Ground-state bootstrap of a Kerr oscillator with three- and four-photon driving

A bosonic mode a has, with no cut-off on the number of quanta,
  H = a†²a² + 2a†a − 0.5(a†³ + a³) − 0.25(a†⁴ + a⁴).
Bound its lowest eigenvalue E₀ on both sides.

Bounds, including derived ones, are rounded outwards (lower ones down, upper ones up). Widths and growth factors come from the printed numbers, and keep two significant digits.

Means are taken in a ground state, averaged over complex conjugation, so they are real. The equation of motion is
  [a, H] = −a†³ + 2a†a² − 1.5a†² + 2a
For y(m, n) = ⟨a†ᵐaⁿ⟩, stationarity is the recursion
  n y(m + 3, n − 1) + 2(m − n) y(m + 1, n + 1) − m y(m − 1, n + 3) + 1.5n y(m + 2, n − 1) − 1.5m y(m − 1, n + 2) + 1.5n(n − 1) y(m + 2, n − 2) + (m − n)(m + n + 1) y(m, n) − 1.5m(m − 1) y(m − 2, n + 2) + 1.5n(n − 1) y(m + 1, n − 2) − 1.5m(m − 1) y(m − 2, n + 1) + n(n − 2)(n − 1) y(m + 1, n − 3) − m(m − 2)(m − 1) y(m − 3, n + 1) + 0.5n(n − 2)(n − 1) y(m, n − 3) − 0.5m(m − 2)(m − 1) y(m − 3, n) + 0.25n(n − 3)(n − 2)(n − 1) y(m, n − 4) − 0.25m(m − 3)(m − 2)(m − 1) y(m − 4, n) = 0
Some of its first cases, as ⟨[O, H]⟩ = 0, are
  O = a: −⟨a³⟩ + 2⟨a†a²⟩ − 1.5⟨a²⟩ + 2⟨a⟩ = 0
  O = a²: 2⟨a†a³⟩ − 3⟨a†a²⟩ + 3⟨a²⟩ − 3⟨a⟩ = 0
  O = a†a²: ⟨a⁵⟩ − 2⟨a†a⁴⟩ + 2⟨a†²a³⟩ + 1.5⟨a⁴⟩ − 3⟨a†a³⟩ − 3⟨a³⟩ + 4⟨a†a²⟩ − 3⟨a²⟩ = 0
  O = a³: 6⟨a†a⁴⟩ − 3⟨a†²a³⟩ − 4.5⟨a†²a²⟩ + 12⟨a³⟩ − 9⟨a†a²⟩ − 9⟨a†a⟩ − 6⟨a⟩ − 3 = 0
No operator lowers the ground energy, so ⟨O†[H, O]⟩ ≥ 0:
  O = a: ⟨a⁴⟩ − 2⟨a†²a²⟩ + 1.5⟨a³⟩ − 2⟨a†a⟩ ≥ 0
  O = a†: −⟨a⁴⟩ + 2⟨a†²a²⟩ − 1.5⟨a³⟩ + 6⟨a†a⟩ + 2 ≥ 0
  O = a†a: 4⟨a⁴⟩ + 4.5⟨a³⟩ ≥ 0
  O = a²: 2⟨a†a⁵⟩ − 4⟨a†³a³⟩ + 3⟨a†a⁴⟩ + 3⟨a⁴⟩ − 6⟨a†²a²⟩ + 3⟨a³⟩ ≥ 0
  O = a†²: −2⟨a†a⁵⟩ + 4⟨a†³a³⟩ − 3⟨a†a⁴⟩ − 7⟨a⁴⟩ + 30⟨a†²a²⟩ − 9⟨a³⟩ + 48⟨a†a⟩ + 12 ≥ 0

For a short certificate, H equals −0.345 + v†Gv, where the positive pivots of G's Gaussian elimination show that it is a sum of squares:
  v = (a², a†², a, a†, 1), G = [0.889, −0.25, −0.0855, −0.282, −0.0284; −0.25, 0.111, −0.218, 0.0855, 0.0391; −0.0855, −0.218, 1.4646, −0.0107, −0.185; −0.282, 0.0855, −0.0107, 0.0914, 0.014; −0.0284, 0.0391, −0.185, 0.014, 0.0316], pivots ≈ 0.89, 0.041, 0.017, 9.5×10⁻⁴, 0.0065
So E₀ ≥ −0.345.

By themselves, squares O†O with O above degree 2 add nothing, since their leading terms can't cancel. They count in the rows that impose both ⟨O†O⟩ ≥ 0 and ⟨O†[H, O]⟩ ≥ 0. The table has the least and greatest ⟨H⟩ that the constraints allow, for all O up to a degree, from exactly checked semidefinite duals. The width between them is relative to 0.293, the best upper bound's gain over the best coherent state, whose energy is about 0.

constraints | free moments | lower | upper | width | seconds
squares only | 8 | −0.315 | none | — | 0.01
both, degree 2 | 9 | −0.315 | 0.055 | 1.3 | 0.03
both, degree 3 | 12 | −0.2951 | −0.234 | 0.21 | 0.06
both, degree 4 | 15 | −0.2926446 | −0.292605 | 1.4×10⁻⁴ | 0.09
both, degree 5 | 18 | −0.292638217 | −0.292638214 | 1.0×10⁻⁸ | 0.2

A trial state with 70 oscillator states gives E₀ ≤ −0.292638216. With constraints left out at degree 4, each bound's distance from the opposite end of the best interval, [−0.292638217, −0.292638216], grows by the factor in brackets:

restriction | lower | upper
O above degree 2 only annihilates | −0.314 (×3300) | −0.010 (×8500)
O above degree 2 has at most one creation operator | −0.306 (×2100) | −0.050 (×7300)
⟨O†[H, O]⟩ ≥ 0 only to degree 3, stationarity kept | −0.2926466 (×1.3) | −0.292601 (×1.1)
⟨O†O⟩ only to degree 3 | −0.29323 (×93) | −0.261 (×950)

With ⟨H⟩ at most the trial state's energy, the constraints bound other means, beside uncertified values.

mean of | certified at degree 4 | an optimum with squares only
a†a | [0.14474, 0.14480] | 0.14
a†²a² | [0.40803, 0.40815] | 0.47
a† + a | [0.39973, 0.39981] | 0.37
a†² + a² | [0.34337, 0.34347] | 0.36

The vacuum gives E₀ ≤ 0. The ratio ⟨a†²a²⟩/⟨a†a⟩² is in [19.460, 19.483], so the quanta are bunched. The variance of i(a† − a) is in [0.9460, 0.9463], below the vacuum's 1.